Sturmian bounds for H₆⁵⁺ as a piece of the triangular lattice

Nuclei 1–6, each of charge 1, are fixed in the xy plane at (0,1), (1,2), (2,1), (3,0), (5,0) and (6,1), with x in units of 0.6 and y in units of 0.6√3. An electron in ℝ³, at distances r₁, …, r₆ from them, has H = −½Δ − 1/r₁ − … − 1/r₆ in atomic units. We enclose its ground energy E.

Bounds are rounded outwards (lower ones down, upper ones up), and the ratios Mv/v up for E's lower bound and down for its upper one. Gaps and percentages of −E come from the printed bounds.

The point group is Cs, and no two sites are equivalent. The table gives the distances Rᵢⱼ, the potential of the other charges Zⱼ, and ⟨H⟩ (rounded up) in each nucleus's own 1s orbital. Distances, overlaps and matrices are shown rounded, but used unrounded.
site | to 1 | to 2 | to 3 | to 4 | to 5 | to 6 | Σ Zⱼ/Rᵢⱼ | 1s energy
1 | 0 | 1.2 | 1.2 | 2.08 | 3.17 | 3.6 | 2.74 | −2.88
2 | 1.2 | 0 | 1.2 | 2.4 | 3.17 | 3.17 | 2.71 | −2.86
3 | 1.2 | 1.2 | 0 | 1.2 | 2.08 | 2.4 | 3.40 | −3.36
4 | 2.08 | 2.4 | 1.2 | 0 | 1.2 | 2.08 | 3.05 | −3.15
5 | 3.17 | 3.17 | 2.08 | 1.2 | 0 | 1.2 | 2.78 | −2.91
6 | 3.6 | 3.17 | 2.4 | 2.08 | 1.2 | 0 | 2.32 | −2.61
Site 3 gives E ≤ −3.36, and merging all 6 units of charge gives E ≥ −18.

In the inner product of −½Δ + k²/2, k/rᵢ = Σₙ Pᵢₙ/n, where Pᵢₙ projects on the n² Sturmians of shell n about site i (hydrogen orbitals, all with exponent k). So H ≥ −k²/2 exactly when K = Σ ZᵢPᵢₙ/n is at most k (Birman–Schwinger). Past shell N, replacing 1/n by 1/(N+1) raises K and gives a lower bound on E, while replacing it by 0 gives an upper bound. As Σₙ Pᵢₙ = 1, either leaves a finite matrix.

For N = 1, K ≤ 3 + ½Σ ZᵢPᵢ₁, and that sum's nonzero eigenvalues are those of Mᵢⱼ = S(Rᵢⱼ)Zⱼ, with the overlap S(R) = (1+kR)e^(−kR). For a positive v, the top one lies between the least and greatest (Mv)ᵢ/vᵢ (Collatz–Wielandt). At k = 3.6, S(1.2) = 0.071, S(2.08) = 0.0048, S(2.4) = 0.0017 and the rest are under 0.0005. Here are M and a v:
M | 1 | 2 | 3 | 4 | 5 | 6 | v | Mv/v
1 | 1 | 0.071 | 0.071 | 0.005 | <0.001 | <0.001 | 3 | 1.145
2 | 0.071 | 1 | 0.071 | 0.002 | <0.001 | <0.001 | 3 | 1.143
3 | 0.071 | 0.071 | 1 | 0.071 | 0.005 | 0.002 | 3 | 1.193
4 | 0.005 | 0.002 | 0.071 | 1 | 0.071 | 0.005 | 2 | 1.189
5 | <0.001 | <0.001 | 0.005 | 0.071 | 1 | 0.071 | 2 | 1.114
6 | <0.001 | <0.001 | 0.002 | 0.005 | 0.071 | 1 | 1 | 1.157
So K ≤ 3 + 1.193/2 ≤ 3.6, and E ≥ −6.48.
For the upper bound, K ≥ Σ ZᵢPᵢ₁. At k = 1.85, S(1.2) = 0.350, S(2.08) = 0.104, S(2.4) = 0.064, S(3.17) = 0.019 and S(3.6) = 0.0098. Here are M and a v:
M | 1 | 2 | 3 | 4 | 5 | 6 | v | Mv/v
1 | 1 | 0.350 | 0.350 | 0.104 | 0.019 | 0.010 | 3 | 1.935
2 | 0.350 | 1 | 0.350 | 0.064 | 0.019 | 0.019 | 3 | 1.899
3 | 0.350 | 0.350 | 1 | 0.350 | 0.104 | 0.064 | 4 | 1.854
4 | 0.104 | 0.064 | 0.350 | 1 | 0.350 | 0.104 | 3 | 1.901
5 | 0.019 | 0.019 | 0.104 | 0.350 | 1 | 0.350 | 2 | 1.964
6 | 0.010 | 0.019 | 0.064 | 0.104 | 0.350 | 1 | 1 | 2.354
So K reaches 1.854 ≥ 1.85, and E ≤ −1.71125.

More shells, with k tuned, give these bounds in interval arithmetic. Only functions invariant under Cs are needed, as the ground state is positive.
N | functions | tail 6/(N+1) | lower | upper | gap/(−E) | time
1 | 6 | 3 | −6.42 | −1.77 | 123% | 40 ms
2 | 24 | 2 | −4.44 | −2.61 | 48% | 30 ms
3 | 60 | 3/2 | −3.98 | −3.20 | 21% | 40 ms
4 | 120 | 6/5 | −3.85 | −3.54 | 8.2% | 50 ms
6 | 336 | 6/7 | −3.796 | −3.741 | 1.5% | 0.1 s
8 | 720 | 2/3 | −3.787 | −3.768 | 0.50% | 0.5 s
11 | 1716 | 1/2 | −3.7835 | −3.7768 | 0.18% | 4.5 s
From N = 6 to 11 the gap falls like N^−3.5. The upper bound passes site 3's −3.36 by N = 4. An uncertified Ritz calculation in 294 Gaussians gives −3.7809.

A cut only misprices the weight beyond it. Here, uncertified, are the N = 11 trial state's weights ⟨Pᵢₙ⟩ in percent, the Gaussians' ⟨1/rᵢ⟩ = −∂E/∂Zᵢ, and the same derivative of the N = 2 lower bound.
site | n=1 | 2 | 3 | 4 | 5 | 6 | n>6 | ⟨1/rᵢ⟩ | at N=2
1 | 14.9 | 30.1 | 30.1 | 14.6 | 5.8 | 2.1 | 2.4 | 0.795 | 1.29
2 | 13.4 | 28.3 | 30.2 | 15.9 | 6.8 | 2.6 | 2.8 | 0.766 | 1.25
3 | 49.3 | 33.6 | 12.7 | 2.5 | 1.0 | 0.3 | 0.6 | 1.25 | 1.56
4 | 24.7 | 32.8 | 25.6 | 11.8 | 2.9 | 0.9 | 1.3 | 0.935 | 1.06
5 | 7.5 | 16.3 | 24.3 | 23.9 | 15.4 | 6.6 | 6.0 | 0.604 | 0.872
6 | 2.0 | 7.5 | 18.8 | 27.6 | 23.6 | 11.0 | 9.5 | 0.463 | 0.799
So ⟨−½Δ⟩ ≈ −3.781 + 0.795 + 0.766 + 1.25 + 0.935 + 0.604 + 0.463 ≈ 1.0. Cutting only some sites from 8 shells to 2 drops the lower bound from −3.787 to −3.981 for {6} (5.1% of −E), −3.930 for {5} (3.8%), −3.864 for {2} (2.0%), −3.855 for {1} (1.8%), −3.828 for {4} (1.1%) and −3.800 for {3} (0.34%).

Taking one nucleus away, with the others fixed, releases its repulsion less the rise in E:
removed | N | new E | repulsion lost | net energy released
1 | 10 | [−3.1649, −3.1577] | [2.7405, 2.7406] | [2.114, 2.129]
2 | 10 | [−3.1831, −3.1760] | [2.7132, 2.7133] | [2.105, 2.120]
3 | 10 | [−2.8402, −2.8303] | [3.3977, 3.3978] | [2.444, 2.462]
4 | 10 | [−3.0436, −3.0337] | [3.0455, 3.0456] | [2.295, 2.313]
5 | 10 | [−3.2853, −3.2775] | [2.7777, 2.7778] | [2.271, 2.287]
6 | 10 | [−3.3607, −3.3541] | [2.3238, 2.3239] | [1.894, 1.908]
Losing nucleus 3 provably releases most among these.